Casimir bounds for Mn₅ as a bow tie

Site 1 is Mn²⁺ (s = 5/2); sites 2, 3, 4, 5 are Mn³⁺ (s = 2). H = Σ J Sᵢ·Sⱼ over 6 bonds (model values, cm⁻¹):
J = 6 on 2–3, 4–5
J = 2 on 1–2, 1–3, 1–4, 1–5
Bound E₀, the lowest of its 3750 energies, by splitting H into solvable pieces.

Bounds are rounded outwards (lower ones down, upper ones up). Gaps come from the printed bounds.

If H is a sum of pieces, E₀ is at least the sum of their lowest eigenvalues. S(A) sums the spins on the sites A, so S(A)² = Σ s(s+1) + 2Σ Sᵢ·Sⱼ. Two such spins of sizes a and b, coupled to c (written a ⊗ b → c), have S(A)·S(B) = [c(c+1) − a(a+1) − b(b+1)]/2. Images are under the 8 symmetries generated by (4 5), (2 3) and (2 4)(3 5).

Minimizing each bond, E₀ ≥ −4×2×2×(5/2 + 1) − 2×6×2×(2 + 1) = −128. That would need S₁·S(2,3,4,5) = −4×7 = −28, below its minimum −22.5.

A star is a site with some of its neighbours. A linear program shares the couplings among stars:
  2 S₂·S(1,3) ≥ −2×2×(9/2 + 1) = −22; likewise S₃·S(1,2), S₄·S(1,5) and S₅·S(1,4)
  2 S₂·S₃ ≥ −2×2×(2 + 1) = −12; likewise S₄·S₅
Pairs in several pieces get their full J: 3×2 = 6 on 2–3 (and pairs equivalent by symmetry). So E₀ ≥ −4×22 − 2×12 = −112. No weights do better: ⟨Sᵢ·Sⱼ⟩ = −5 on 1–2, 1–3, 1–4, 1–5; −6 on 2–3, 4–5 obeys all such inequalities at this energy. But it makes S(1,2,3)² = 20.75 + 2×(−2×5 − 6) = −11.25, below its minimum 0.75.

Adding triangles:
  S(1,2,3)² ≥ (1/2)×(3/2) = 0.75; likewise S(1,4,5)²
  4 S₂·S₃ ≥ −4×2×(2 + 1) = −24; likewise S₄·S₅
Pairs in several pieces get their full J: 4 + 2 = 6 on 2–3 (and pairs equivalent by symmetry). Subtract the squares' s(s+1) terms, 2×8.75 + 4×6 = 41.5. So E₀ ≥ 2×0.75 − 2×24 − 41.5 = −88.

S(A)², S(B)² and S(A)·S(B) commute, so mixed pieces are solvable too, bonded or not:
  2 S₁·S(2,3) + 3 S(2,3)² is least at 5/2 ⊗ 1 → 3/2: 2×(−3.5) + 3×2 = −1 [2 images]
Subtract the squares' s(s+1) terms, 12×6 = 72. So E₀ ≥ −2×1 − 72 = −74.

Any state's mean energy bounds E₀ from above. A collinear state with 2, 4 down frustrates 1–3, 1–5 and gives −2×24 − 2×10 + 2×10 = −48. In a coupled state Sᵢ acts as gᵢS(A) (projection theorem), with g = 1 at first. Joining A to B adds the energy K times the product S(A)·S(B), where K = Σ J gᵢgⱼ over the bonds between them:
  S₄ with S₅, 2 ⊗ 2 → 1: product (2 − 6 − 6)/2 = −5, K = 6, energy −30; g scales by 1/2 and 1/2.
  S₂ with S₃, 2 ⊗ 2 → 1: product (2 − 6 − 6)/2 = −5, K = 6, energy −30; g scales by 1/2 and 1/2.
  S₁ with S(4,5), 5/2 ⊗ 1 → 3/2: product (3.75 − 8.75 − 2)/2 = −3.5, K = 2×2×(1/2) = 2, energy −7; g scales by (8.75 − 3.5)/3.75 = 7/5 and −2/5.
  S(1,4,5) with S(2,3), 3/2 ⊗ 1 → 1/2: product (0.75 − 3.75 − 2)/2 = −2.5, K = 2×2×(1/2)×(7/5) = 2.8, energy −7.
So E₀ ≤ −2×30 − 2×7 = −74, with S = 1/2.

method | certified E₀ | relative gap to −74.000
6 bonds | ≥ −128.000 | 73%
+ 15 stars | ≥ −112.000 | 51%
+ 2 triangles | ≥ −88.000 | 19%
2 pieces as above | ≥ −74.000 | 0
SDP, ⟨O†O⟩ ≥ 0 for O linear in the spins (3 moments, <0.1 s) | ≥ −77.834 | 5.2%
SDP, O quadratic (16 moments, <0.1 s) | ≥ −74.667 | 0.90%
collinear | ≤ −48.000 | 35%
coupled | ≤ −74.000 | 0

The bounds meet: E₀ = −74 cm⁻¹ exactly, and the coupled state minimizes every piece of the last split at once.